Exactly solvable pieces for the SU(3) Heisenberg model on a bond-depleted square lattice, J = (1, 1, 1)

SU(3) spins, each with three colours, sit on an infinite square lattice with 1/8 of its bonds removed. Its 2D cell has four sites (A1, A2, B1, B2), and B1(1,0) is B1 shifted by (1,0) cells. Each cell's seven bonds form three symmetry classes:
class 1, J₁ = 1: A1–B1, A1–B1(1,0), A2–B2, A2–B2(−1,0) (making chains)
class 2, J₂ = 1: A1–B2, A2–B1 (making dimers)
class 3, J₃ = 1: A1–A2(0,−1) (making dimers)
H = Σ J Pᵢⱼ counts each bond once, and Pᵢⱼ swaps two sites' colours. Bound the ground-state energy per site, e.

Decimal bounds are rounded outwards (lower ones down, upper ones up). Gaps and percentages come from the printed numbers.

Let pₖ be the mean of ⟨P⟩ over class k. The classes have 1, 1/2 and 1/4 bonds per site, so e = p₁ + (1/2)p₂ + (1/4)p₃. An operator inequality on a small piece, averaged over its symmetry copies, constrains p₁, p₂ and p₃ in any state. Minimizing e under such constraints gives a lower bound. A piece's sites are numbered as listed. The sum C of all swaps within a set equals Σ (column − row) over the boxes of its Young diagram, which has at most three rows, and subsets' diagrams combine by the Littlewood–Richardson rule. Diagrams are given by row lengths, in the order of the C terms.

Single bonds allow −1 ≤ p₁, p₂, p₃ ≤ 1, so e ≥ −7/4, with the optimum p = (−1, −1, −1).

Stars.
(a) On the three-arm star {A1, B1, B2, B1(1,0)}, P₁₂+P₁₃+P₁₄ = C(1…4) − C(2…4) has minimum −2, at [2,1,1] [2,1] (C = −2, 0), and next −1, at [3,1] [3] (C = 2, 3). Its bonds 1–2, 1–4 (class 1) and 1–3 (class 2) give 2p₁ + p₂ ≥ −2, which the last optimum's −3 violates.
(b) On the four-arm star {A1, B1, B2, A2(0,−1), B1(1,0)}, P₁₂+P₁₃+P₁₄+P₁₅ = C(1…5) − C(2…5) has minimum −2, at [2,2,1] [2,2] (C = −2, 0) and [3,1,1] [3,1] (C = 0, 2), and next −1, at [4,1] [4] (C = 5, 6). Its bonds 1–2, 1–5 (class 1), 1–3 (class 2) and 1–4 (class 3) give 2p₁ + p₂ + p₃ ≥ −2, which the last optimum's −4 violates.
By (a) and (b), e = (1/4)(2p₁ + p₂) + (1/4)(2p₁ + p₂ + p₃) ≥ −1/2 − 1/2 = −1, now at p = (−1/2, −1, 0).

Complete multipartite pieces.
(c) On the square {A1, A2, B1, B2} (opposite corners first), P₁₃+P₁₄+P₂₃+P₂₄ = C(1…4) − C(3,4) − C(1,2) has minimum −2, at [2,1,1] [2] [1,1] (C = −2, 1, −1) and [2,2] [2] [2] (C = 0, 1, 1), up to swapping like groups of sites, and next 0, for example at [2,1,1] [1,1] [1,1] (C = −2, −1, −1). Its bonds 1–3, 2–4 (class 1) and 1–4, 2–3 (class 2) give 2p₁ + 2p₂ ≥ −2, which the last optimum's −3 violates.
They gain nothing, as p = (−1, 0, 0) has the same energy and satisfies the earlier ones and the one inequality kept for these pieces.

Trial states give upper bounds.
A group of n sites, antisymmetrized in n colours, has P = −1 inside. Between groups of n and m sites with s colours in common, ⟨P⟩ = s/(nm).
Colour {A1, B2} with 1,2 and {A2, B1} with 1,3, and repeat in every cell. Then p₁ = 1/4, p₂ = −1 and p₃ = 1/4, so e ≤ −3/16 = −0.1875.
Colour {A1, A2(0,−1), B1(0,−1)} with 1,2,3, {A2, B1, B2} with 1,2,3, {A1(0,1), B1(0,1), B2(0,1)} with 1,2,3 and {A2(0,1), A1(0,2), B2(0,2)} with 1,2,3, and repeat by (1,3) and (1,0). Then p₁ = (2 × (−1) + 10 × 1/3)/12 = 1/9, p₂ = (4 × (−1) + 2 × 1/3)/6 = −5/9 and p₃ = (2 × (−1) + 1/3)/3 = −5/9, so e ≤ −11/36 < −0.3055.
Random colours have e = 7/12, and the second state gains 8/9 on that.

Each row keeps the pieces above it, except in the last column. Gaps run from the exact fractions above to the −11/36 of the second state, relative to that gain.
pieces added | inequalities kept for these pieces (the strongest for each left side) | e ≥ | gap | e ≥ from these and single bonds
single bonds | 6 | −1.7500 | 163% | −1.7500
stars | 8 | −1.0000 | 78% | −1.0000
complete multipartite pieces | 1 | −1.0000 | 78% | −1.2500
The last column also rests on:
  for complete multipartite pieces, e = (1/2)p₁ + (1/4)p₃ + (1/4)(2p₁ + 2p₂) ≥ −1/2 − 1/4 − 1/2 = −5/4
Of the inequalities kept in all rows together, six aren't printed above, as no bound in the table needs them.

So −1.0000 ≤ e ≤ −0.3055. The second state leaves slack 5/3 in (a) and 10/9 in (b). Multiplied by 1/4 and 1/4, that is 60% and 40% of the gap of 25/36. With e ≤ −11/36, the inequalities above force p₁ ≤ 0.445.

Varying J₂ alone also uses:
  2p₁ + p₃ ≥ −2, from equal weights on the three-arm star {A1, B1, A2(0,−1), B1(1,0)}
The bound is then a broken line:
J₂ | optimal p | e ≥
0 to 3/2 | (−1, 0, 0) | −1
3/2 to 2 | (0, −1, −1) | −1/4 − (1/2)J₂